Rydberg blockade on a 14-site patch of the Lieb lattice, at detuning Δ = 2

14 atoms sit on a square grid of spacing 1 (dots are empty):
  1  .  2  .
  3  4  5  6
  7  .  8  .
  9 10 11 12
 13  . 14  .
A radius of 1.6 blockades 26 pairs. No such pair may be doubly excited. In units of half the Rabi frequency, H = −Σ σˣᵢ − Δk on the allowed configurations, where k counts excited atoms and Δ = 2. Bound the lowest energy E₀.

Bounds, including those on Hψ/ψ, ⟨k⟩ and the cliques' levels, are rounded outwards (lower ones down, upper ones up). Widths come from the printed bounds.

Keeping the blockade only inside the cliques {1,3,4}, {2,5,6}, {7}, {8,11,12}, {9,10,13}, {14} enlarges the space, which can only lower the energy. Each clique is then a superatom whose drive grows as √size, with lowest level −(2 + √(4 + 4×3))/2 = −3 and −(2 + √(4 + 4×1))/2 > −2.415, so E₀ ≥ −4×3 − 2×2.415 = −16.83.

Off-diagonal elements are ≤ 0, so E₀ ≥ min Hψ/ψ for any ψ > 0 (Barta). The N(k) configurations with k excitations leave at most F(k) atoms free to be excited. Take ψ = 1.21ᵏ. Then Hψ/ψ (last column) is lowest for an excited set that leaves the most free:
k | N | such a set | its free atoms | F | −k/1.21 − 2k − 1.21F ≥
0 | 1 | {} | {1…14} | 14 | −16.94
1 | 14 | {1} | {2,5…14} | 11 | −16.14
2 | 65 | {1,2} | {7…14} | 8 | −15.34
3 | 123 | {1,7,13} | {2,5,6,8,11,12,14} | 7 | −16.95
4 | 91 | {1,2,7,13} | {8,11,12,14} | 4 | −16.15
5 | 17 | {1,2,7,8,13} | {14} | 1 | −15.35
6 | 1 | {1,2,7,8,13,14} | {} | 0 | −16.96
So this ψ gives E₀ ≥ −16.96. From above, ψ = 4.5ᵏ weights the rows by N×20.25ᵏ, mostly k = 4 (10.7%), k = 5 (40.4%) and k = 6 (48.2%). The unrounded weights give ⟨k⟩ ≥ 5.3598, so E₀ ≤ −(2 + 2/4.5)⟨k⟩ ≤ −13.10.

Now let ψ be any function of k. Barta gives E₀ ≥ −16.04 if every ratio r(k) = ψ(k+1)/ψ(k) has F(k)r(k) ≤ 16.04 − 2k − k/r(k−1). Rounding each down:
  r(0) = 16.04/14 → 1.145
  r(1) = (16.04 − 2 − 1/1.145)/11 → 1.196
  r(2) = (16.04 − 4 − 2/1.196)/8 → 1.295
  r(3) = (16.04 − 6 − 3/1.295)/7 → 1.103
  r(4) = (16.04 − 8 − 4/1.103)/4 → 1.103
  r(5) = (16.04 − 10 − 5/1.103)/1 → 1.506
and finally 16.04 − 12 − 6/1.506 ≈ 0.056 ≥ 0. This is a tridiagonal eigenproblem with squared off-diagonals (k+1)F(k) = 14, 22, 24, 28, 20, 6. Rayleigh's upper bound replaces F(k) by its mean (k+1)N(k+1)/N(k), giving 14, 2²×65/14 ≈ 18.6, 3²×123/65 ≈ 17.0, 4²×91/123 ≈ 11.8, 5²×17/91 ≈ 4.67, 6²×1/17 ≈ 2.12.

Or each excited atom brings its own factor:
atoms | neighbours | factor | true occupation ≈
1, 13 | 1: {3,4} | 1.82 | 0.84
2, 14 | 2: {4,5,6} | 1.82 | 0.83
3, 9 | 3: {1,4,7} | 0.55 | 0.004
6, 12 | 6: {2,5,8} | 0.55 | 0.01
5, 11 | 5: {2,4,6,8} | 0.55 | 0.01
7 | 7: {3,4,9,10} | 1.82 | 0.84
4, 10 | 4: {1,2,3,5,7,8} | 0.55 | <0.0001
8 | 8: {4,5,6,10,11,12} | 1.82 | 0.81
Of the 312 configurations, none is worse than the first of these three:
  none excited, all free: −6×1.82 − 8×0.55 ≥ −15.320
  {1,7,13} excited, {2,5,6,8,11,12,14} free: −6 − 3/1.82 − 3×1.82 − 4×0.55 ≥ −15.309
  {1,2,7,8,13,14} excited, none free: −12 − 6/1.82 ≥ −15.297
So E₀ ≥ −15.320, against −16.96 with one factor.

Barta's and Rayleigh's bounds, each optimized separately, with parameters counted after symmetry and widths relative to the 2.5439 that driving provably gains below −12:
  ψ(k), from the two tridiagonal eigenvalues (6 parameters): [−16.0316, −13.2732], 108%
  a factor per excited atom (8 parameters): [−15.2986, −14.5371], 30%
  × a function of k (13 parameters): [−14.9081, −14.5384], 15%
  × a factor per free atom (19 parameters, 0.1 s): [−14.5699, −14.5434], 1.0%
  × pair factors at distance 2 in the blockade graph (35 parameters, 0.1 s): [−14.5658, −14.5434], 0.88%
  eigenvector (all 312 configurations): [−14.5440, −14.5439]

Eigenvectors also give E₀ ≥ −13.3131 at Δ = 1.75 and −15.8202 at 2.25. By concavity in Δ, the ground state's ⟨k⟩ lies between 4(14.5439 − 13.3131) = 4.9232 and 4(15.8202 − 14.5439) = 5.1052.